Anticommuting sets for the transverse-field Ising model on a graph of six sites and ten bonds

Each site has a spin ½ with Pauli matrices X, Y, Z, and a string is a product of these. Enclose the lowest eigenvalue E₀ of
  (a) H = −Z₁Z₂ − Z₁Z₃ − Z₂Z₄ − Z₂Z₅ − Z₃Z₄ − Z₃Z₅ − Z₃Z₆ − Z₄Z₅ − Z₄Z₆ − Z₅Z₆ − 2X₁ − 2X₂ − 2X₃ − 2X₄ − 2X₅ − 2X₆
  (b) H = −2Z₁Z₂ − 2Z₁Z₃ − 4Z₂Z₄ − 4Z₂Z₅ − 4Z₃Z₄ − 4Z₃Z₅ − 4Z₃Z₆ − Z₄Z₅ − 2Z₄Z₆ − 2Z₅Z₆ − X₁ − X₂ − 4X₃ − X₄ − X₅ − 4X₆

Bounds are rounded outwards (lower ones down, upper ones up). Percentages come from the rounded numbers as printed.

(a) Giving each term its own lowest eigenvalue, E₀ ≥ −22. These terms anticommute:
  Z₁Z₂ with X₁, X₂
  Z₁Z₃ with X₁, X₃
  Z₂Z₄ with X₂, X₄
  Z₂Z₅ with X₂, X₅
  Z₃Z₄ with X₃, X₄
  Z₃Z₅ with X₃, X₅
  Z₃Z₆ with X₃, X₆
  Z₄Z₅ with X₄, X₅
  Z₄Z₆ with X₄, X₆
  Z₅Z₆ with X₅, X₆
A sum Σ aP of mutually anticommuting strings squares to Σ a², so it is at least −√(Σ a²). Splitting the terms into such groups,
  −2X₁ − Z₁Z₂ ≥ −√(4 + 1) = −√5
  −2X₂ − Z₂Z₄ ≥ −√(4 + 1) = −√5
  −2X₃ − Z₁Z₃ ≥ −√(4 + 1) = −√5
  −2X₄ − Z₃Z₄ ≥ −√(4 + 1) = −√5
  −2X₅ − Z₂Z₅ ≥ −√(4 + 1) = −√5
  −2X₆ − Z₃Z₆ ≥ −√(4 + 1) = −√5
  −Z₃Z₅ − Z₄Z₅ − Z₄Z₆ − Z₅Z₆ ≥ −4 (term by term)
and E₀ ≥ −4 − 6√5 ≥ −17.4165.

Putting a = ⟨P⟩ gives Σ⟨P⟩² ≤ 1 on any such set. These inequalities can be added with weights, even where the sets overlap. The weighted sets
  2 × {Z₁Z₂, X₁}
  1 × {Z₁Z₂, X₂}
  3 × {Z₁Z₃, X₁}
  3 × {Z₂Z₄, X₂}
  3 × {Z₃Z₄, X₃}
  1 × {Z₂Z₅, X₂}
  2 × {Z₂Z₅, X₅}
  2 × {Z₃Z₅, X₃}
  1 × {Z₃Z₅, X₅}
  3 × {Z₄Z₅, X₄}
  3 × {Z₃Z₆, X₆}
  2 × {Z₄Z₆, X₄}
  1 × {Z₄Z₆, X₆}
  2 × {Z₅Z₆, X₅}
  1 × {Z₅Z₆, X₆}
add up to 3⟨Z₁Z₂⟩² + 3⟨Z₁Z₃⟩² + 3⟨Z₂Z₄⟩² + 3⟨Z₂Z₅⟩² + 3⟨Z₃Z₄⟩² + 3⟨Z₃Z₅⟩² + 3⟨Z₃Z₆⟩² + 3⟨Z₄Z₅⟩² + 3⟨Z₄Z₆⟩² + 3⟨Z₅Z₆⟩² + 5⟨X₁⟩² + 5⟨X₂⟩² + 5⟨X₃⟩² + 5⟨X₄⟩² + 5⟨X₅⟩² + 5⟨X₆⟩² ≤ 30. By Cauchy–Schwarz, with each squared coupling divided by its coefficient in that sum,
  ⟨H⟩² ≤ 30·(1/3 + 1/3 + 1/3 + 1/3 + 1/3 + 1/3 + 1/3 + 1/3 + 1/3 + 1/3 + 4/5 + 4/5 + 4/5 + 4/5 + 4/5 + 4/5) = 244,
so E₀ ≥ −2√61 ≥ −15.6205.

For an upper bound, take these blocks side by side (unnormalized, with Z = 1 on ↑):
  5|↑↑⟩ + 2|↑↓⟩ + 2|↓↑⟩ + |↓↓⟩ on sites 1 and 2, with ⟨X₁⟩ = ⟨Z₁⟩ = ⟨X₂⟩ = ⟨Z₂⟩ = 12/17, ⟨Z₁Z₂⟩ = 9/17
  6|↑↑⟩ + 2|↑↓⟩ + 2|↓↑⟩ + |↓↓⟩ on sites 3 and 6, with ⟨X₃⟩ = ⟨X₆⟩ = 28/45, ⟨Z₃⟩ = ⟨Z₆⟩ = 7/9, ⟨Z₃Z₆⟩ = 29/45
  7|↑↑⟩ + 2|↑↓⟩ + 2|↓↑⟩ + |↓↓⟩ on sites 4 and 5, with ⟨X₄⟩ = ⟨X₅⟩ = 16/29, ⟨Z₄⟩ = ⟨Z₅⟩ = 24/29, ⟨Z₄Z₅⟩ = 21/29
A term's mean is the product of its parts' means in the blocks. This gives ⟨H⟩ = −9/17 − (12/17)·(7/9) − (12/17)·(24/29) − (12/17)·(24/29) − (7/9)·(24/29) − (7/9)·(24/29) − 29/45 − 21/29 − (24/29)·(7/9) − (24/29)·(7/9) − 2·(12/17) − 2·(12/17) − 2·(28/45) − 2·(16/29) − 2·(16/29) − 2·(28/45) ≤ −13.7093.

Hence −15.6205 ≤ E₀ ≤ −13.7093, a gap of 14% of the trial energy's depth below the spectrum's mean (at 0). Numerically (uncertified) E₀ ≈ −14.1733, so the lower bound has 76% of the slack. In the numerical ground state the sets have Σ⟨P⟩² ≈ 0.90, 0.76, 0.92, 0.87, 0.82, 0.87, 0.73, 0.82, 0.80, 0.82, 0.85, 0.77, 0.86, 0.77, 0.86. Equality in the bound would need, among other things, ⟨Z₁Z₂⟩ ≈ 0.64, ⟨X₄⟩ ≈ 0.77 and ⟨X₅⟩ ≈ 0.77, where that state has 0.43, 0.67 and 0.67.

(b) Term by term, E₀ ≥ −41. Grouping the terms,
  −X₁ − 2Z₁Z₂ ≥ −√(1 + 4) = −√5
  −X₂ − 4Z₂Z₄ ≥ −√(1 + 16) = −√17
  −4X₃ − 4Z₃Z₅ ≥ −√(16 + 16) = −4√2
  −X₄ − 4Z₃Z₄ ≥ −√(1 + 16) = −√17
  −X₅ − 4Z₂Z₅ ≥ −√(1 + 16) = −√17
  −4X₆ − 4Z₃Z₆ ≥ −√(16 + 16) = −4√2
  −2Z₁Z₃ − Z₄Z₅ − 2Z₄Z₆ − 2Z₅Z₆ ≥ −7 (term by term)
and E₀ ≥ −7 − 8√2 − √5 − 3√17 ≥ −32.9191.

The weighted sets
  2 × {Z₁Z₂, X₁}
  2 × {Z₁Z₃, X₃}
  2 × {Z₂Z₄, X₂}
  2 × {Z₂Z₄, X₄}
  4 × {Z₃Z₄, X₃}
  1 × {Z₂Z₅, X₂}
  3 × {Z₂Z₅, X₅}
  4 × {Z₃Z₅, X₃}
  1 × {Z₄Z₅, X₄}
  4 × {Z₃Z₆, X₆}
  2 × {Z₄Z₆, X₆}
  2 × {Z₅Z₆, X₆}
add up to 2⟨Z₁Z₂⟩² + 2⟨Z₁Z₃⟩² + 4⟨Z₂Z₄⟩² + 4⟨Z₂Z₅⟩² + 4⟨Z₃Z₄⟩² + 4⟨Z₃Z₅⟩² + 4⟨Z₃Z₆⟩² + ⟨Z₄Z₅⟩² + 2⟨Z₄Z₆⟩² + 2⟨Z₅Z₆⟩² + 2⟨X₁⟩² + 3⟨X₂⟩² + 10⟨X₃⟩² + 3⟨X₄⟩² + 3⟨X₅⟩² + 8⟨X₆⟩² ≤ 29. By Cauchy–Schwarz,
  ⟨H⟩² ≤ 29·(4/2 + 4/2 + 16/4 + 16/4 + 16/4 + 16/4 + 16/4 + 1 + 4/2 + 4/2 + 1/2 + 1/3 + 16/10 + 1/3 + 1/3 + 16/8) = 9889/10,
so E₀ ≥ −31.4468.

For an upper bound, take these blocks side by side:
  6|↑⟩ + |↓⟩ on site 1, with ⟨X₁⟩ = 12/37, ⟨Z₁⟩ = 35/37
  |↑↑⟩ on sites 2 and 4, with ⟨X₂⟩ = ⟨X₄⟩ = 0, ⟨Z₂⟩ = ⟨Z₄⟩ = ⟨Z₂Z₄⟩ = 1
  6|↑↑⟩ + |↓↑⟩ on sites 3 and 5, with ⟨X₃⟩ = 12/37, ⟨Z₃⟩ = ⟨Z₃Z₅⟩ = 35/37, ⟨X₅⟩ = 0, ⟨Z₅⟩ = 1
  4|↑⟩ + |↓⟩ on site 6, with ⟨X₆⟩ = 8/17, ⟨Z₆⟩ = 15/17
This gives ⟨H⟩ = −2·(35/37) − 2·(35/37)·(35/37) − 4 − 4 − 4·(35/37) − 4·(35/37) − 4·(35/37)·(15/17) − 1 − 2·(15/17) − 2·(15/17) − 12/37 − 4·(12/37) − 4·(8/17) ≤ −30.6211.

Hence −31.4468 ≤ E₀ ≤ −30.6211, a gap of 2.7% of the trial energy's depth below the spectrum's mean (at 0). Numerically E₀ ≈ −30.8038, so the lower bound has 78% of the slack. In the ground state the sets have Σ⟨P⟩² ≈ 0.99, 0.94, 0.99, 0.99, 0.99, 0.99, 0.99, 0.99, 0.99, 0.94, 0.99, 0.99. Equality in the bound would need, among other things, ⟨X₃⟩ ≈ 0.37, ⟨Z₃Z₆⟩ ≈ 0.92 and ⟨X₄⟩ ≈ 0.31, where that state has 0.29, 0.85 and 0.10.